Spin conditions in density-matrix bounds: H₂AlSiH₂, (5e, 6o)

The model geometry is Cs, with these bond lengths in Å: Al–Si 2.44; Al–H1 1.59; Al–H2 1.59; Si–H3, Si–H4 1.50. Angles: H1–Al–Si 122°, H2–Al–Si 120°, H3–Si–Al 116°. Dihedrals: H1–Al–Si–H3 −64°, H2–Al–Si–H3 116°. H is the Coulomb Hamiltonian of 5 electrons in the 6 natural orbitals of a ²A′ CASSCF/cc-pVDZ solution, with 13 inner orbitals (10 a′, 3 a″) kept full. This finite model is defined by its integrals in double precision, and its lower bounds say nothing about the continuum.

Orbitals (Cs labels; main atomic weights; outer means beyond the valence shells):
1 (a′): σ(Al–Si); Si 3p 34%, Al 3s 21%, Al 3p 21%
2 (a′): σ(Al–H2); H2 1s 56%, Al 3p 31%
3 (a′): on Si; Si 3p 85%, Si 3s 9%
4 (a′): σ*(Al–Si, Al–H2); Al 3s 35%, H2 1s 30%, Al 3p 15%
5 (a′): σ*(Al–Si, Al–H2); Al 3p 44%, Si 3p 12%, non-valence 21%
6 (a″): outer

The determinant Φ with occupations |221000⟩ and unpaired spins up lies at −533.1164 hartree. E is H's lowest doublet eigenvalue, in millihartree (mEh) from there, and −E will be called the correlation energy. How much does each way of imposing the spin tighten the lower bound, and can the bounds order the doublet and the quartet of this H?

Energy bounds are rounded outwards (lower ones down, upper ones up). The gaps and percentages that follow come from the printed numbers, and are rounded up where marked ≤.

⟨H⟩ is linear in the one- and two-electron density matrices (the moments), so its minimum under conditions that every state obeys is a lower bound, here certified in interval arithmetic. The minimizing moments are called the optimum. With annihilators a, occupations n = a†a and their total N, ⟨B†B⟩ ≥ 0 for any linear combination B of monomials aa (D), a†a† (Q) or a†a (G). For aaa (T1) or a†aa (T2), the three-electron terms cancel in ⟨B†B + BB†⟩ ≥ 0. T2′ is ⟨B†B + CC†⟩ ≥ 0, where C is of type a†aa and B adds single annihilators to it.

Full CI (115 ²A′ functions) gives a state Ψ with the leading weights |221000⟩ 0.977, |201200⟩ 0.0069, |201002⟩ 0.0033, |021110⟩ 0.0028, |201110⟩ 0.0024, |021200⟩ 0.0018 and occupations 1.984, 1.972, 1.000, 0.025, 0.012, 0.007. Ψ proves E ≤ −27.596 and is numerically exact, so a lower bound's gap to that is its own slack. The lowest quartet (⁴A′, led by |121100⟩ 0.431, |211100⟩ 0.298) is at most 329.883 and the lowest sextet (⁶A′, led by |111110⟩ 1.00) is at most 922.4.

With only ⟨X(N − 5)⟩ = 0, for X = 1 or a†a, every spin is admitted. ⟨X(S_z − 1/2)⟩ = 0 admits every S ≥ 1/2. ⟨S²⟩ = 3/4 can also be put on spin-averaged moments. One can also fix ⟨S²⟩ together with any S_z of the doublet. In the top component, S_z = 1/2, which is Ψ's and has 3 ↑ and 2 ↓ electrons, ⟨S₋S₊⟩ = 3/4 − 1/2×3/2 = 0, so ⟨XS₊⟩ = 0 as well.

Lower bounds on E, with gaps over the correlation energy:
imposed | moments | DQG | DQG+T1 | DQG+T1+T2′ | seconds | ⟨S²⟩ at DQG
no spin | 237 | −29.385 (6.5%) | −28.131 (1.9%) | −27.609 (0.047%) | 0.07/0.1/0.5 | 0.74
S², averaged | 237 | −29.381 (6.5%) | −28.128 (1.9%) | −27.609 (0.047%) | 0.05/0.09/0.5 | 0.75
S_z = 1/2 alone | 578 | −27.987 (1.4%) | −27.677 (0.29%) | −27.598 (≤ 0.0073%) | 0.3/0.5/2.9 | 0.75
S², S_z = 1/2, S₊ | 578 | −27.976 (1.4%) | −27.675 (0.29%) | −27.598 (≤ 0.0073%) | 0.2/0.4/2.8 | 0.75

The top component closes 79% of the averaged DQG gap.

Even in the top component, the DQG optimum violates T1, for example on orbitals 1 [σ(Al–Si)], 2 [σ(Al–H2)] and 3 [on Si]. Take B₁ = a₃↓a₂↑a₁↑ and B₂ = a₃↓a₃↑a₂↑ (braces are anticommutators).
rounded mean of | Ψ | DQG
{B₁†, B₁} = n₁↑n₂↑n₃↓ + (1−n₁↑)(1−n₂↑)(1−n₃↓) = 1 − n₁↑ − n₂↑ − n₃↓ + n₁↑n₂↑ + n₁↑n₃↓ + n₂↑n₃↓ | 0.00119 | 0.00179
{B₂†, B₂} = n₂↑n₃↑n₃↓ + (1−n₂↑)(1−n₃↑)(1−n₃↓) | 0.00010 | −0.00004
{B₁†, B₂} = −[n₂↑n₃↓ − (1−n₂↑)(1−n₃↓)]a†₁↑a₃↑ = (1 − n₂↑ − n₃↓)a†₁↑a₃↑ | 0.00025 | 0.00065
The last column's −0.00004 for B₂ is already impossible, and the cross term makes it worse. For B = B₁ − 2B₂, ⟨B†B + BB†⟩ = 0.00179 − 4×0.00004 − 4×0.00065 = −0.00097, against 0.00059 in Ψ. Alone, this 2×2 block gains next to nothing.

There too, the DQG optimum violates T2, for example on orbitals 4, 5 [σ*(Al–Si, Al–H2)] and 6 [outer]. Take B₁ = a†₄↑a₆↓a₅↓, B₂ = a†₅↑a₆↓a₅↓ and B₃ = a†₆↑a₅↓a₄↓.
rounded mean of | Ψ | DQG
{B₁†, B₁} = (1−n₄↑)n₅↓n₆↓ + n₄↑(1−n₅↓)(1−n₆↓) = n₄↑ − n₄↑n₅↓ − n₄↑n₆↓ + n₅↓n₆↓ | 0.00988 | 0.01052
{B₂†, B₂} = (1−n₅↑)n₅↓n₆↓ + n₅↑(1−n₅↓)(1−n₆↓) | 0.00364 | 0.00345
{B₃†, B₃} = n₄↓n₅↓(1−n₆↑) + (1−n₄↓)(1−n₅↓)n₆↑ | 0.00372 | 0.00268
{B₁†, B₂} = −[n₅↓n₆↓ − (1−n₅↓)(1−n₆↓)]a†₅↑a₄↑ = (1 − n₅↓ − n₆↓)a†₅↑a₄↑ | −0.00060 | −0.00074
{B₁†, B₃} = [n₅↓ + (1−n₅↓)]a†₆↑a†₆↓a₄↓a₄↑ = a†₆↑a†₆↓a₄↓a₄↑ | 0.00500 | 0.00515
{B₂†, B₃} = −[n₅↓ + (1−n₅↓)]a†₆↑a†₆↓a₅↑a₄↓ = −a†₆↑a†₆↓a₅↑a₄↓ | −0.00222 | −0.00212
For B = B₁ − B₂ − 2B₃, the last column gives ⟨B†B + BB†⟩ = 0.01052 + 0.00345 + 4×0.00268 + 2×0.00074 − 4×0.00515 − 4×0.00212 = −0.00291, against 0.00072 in Ψ. Alone, this 3×3 block gives E ≥ −27.964, closing 3.2% of the gap.

With averaged moments, the DQG optimum violates T1, for example on orbitals 2 [σ(Al–H2)] and 3 [on Si]. For B = a₃↓a₃↑a₂↑, {B†, B} = n₂↑n₃↑n₃↓ + (1−n₂↑)(1−n₃↑)(1−n₃↓) = 1 − n₂↑ − n₃↑ − n₃↓ + n₂↑n₃↑ + n₂↑n₃↓ + n₃↑n₃↓ has the mean 0.0001 in the averaged Ψ, but −0.0012 in that optimum.

The quartet is bounded with averaged moments and ⟨S²⟩ = 15/4. With the top component's bounds and the two trial energies, that encloses its height above the doublet.
conditions | quartet ≥ | at least | at most
DQG | 314.81 | 314.81 − (−27.596) = 342.406 | 329.883 − (−27.976) = 357.859
DQG+T1 | 323.98 | 323.98 − (−27.596) = 351.576 | 329.883 − (−27.675) = 357.558
DQG+T1+T2′ | 327.28 | 327.28 − (−27.596) = 354.876 | 329.883 − (−27.598) = 357.481
DQG proves that the doublet is the lower of the two in these orbitals, and the last rung pins the splitting to a width of 2.605, or 0.73% of the trial energies' difference.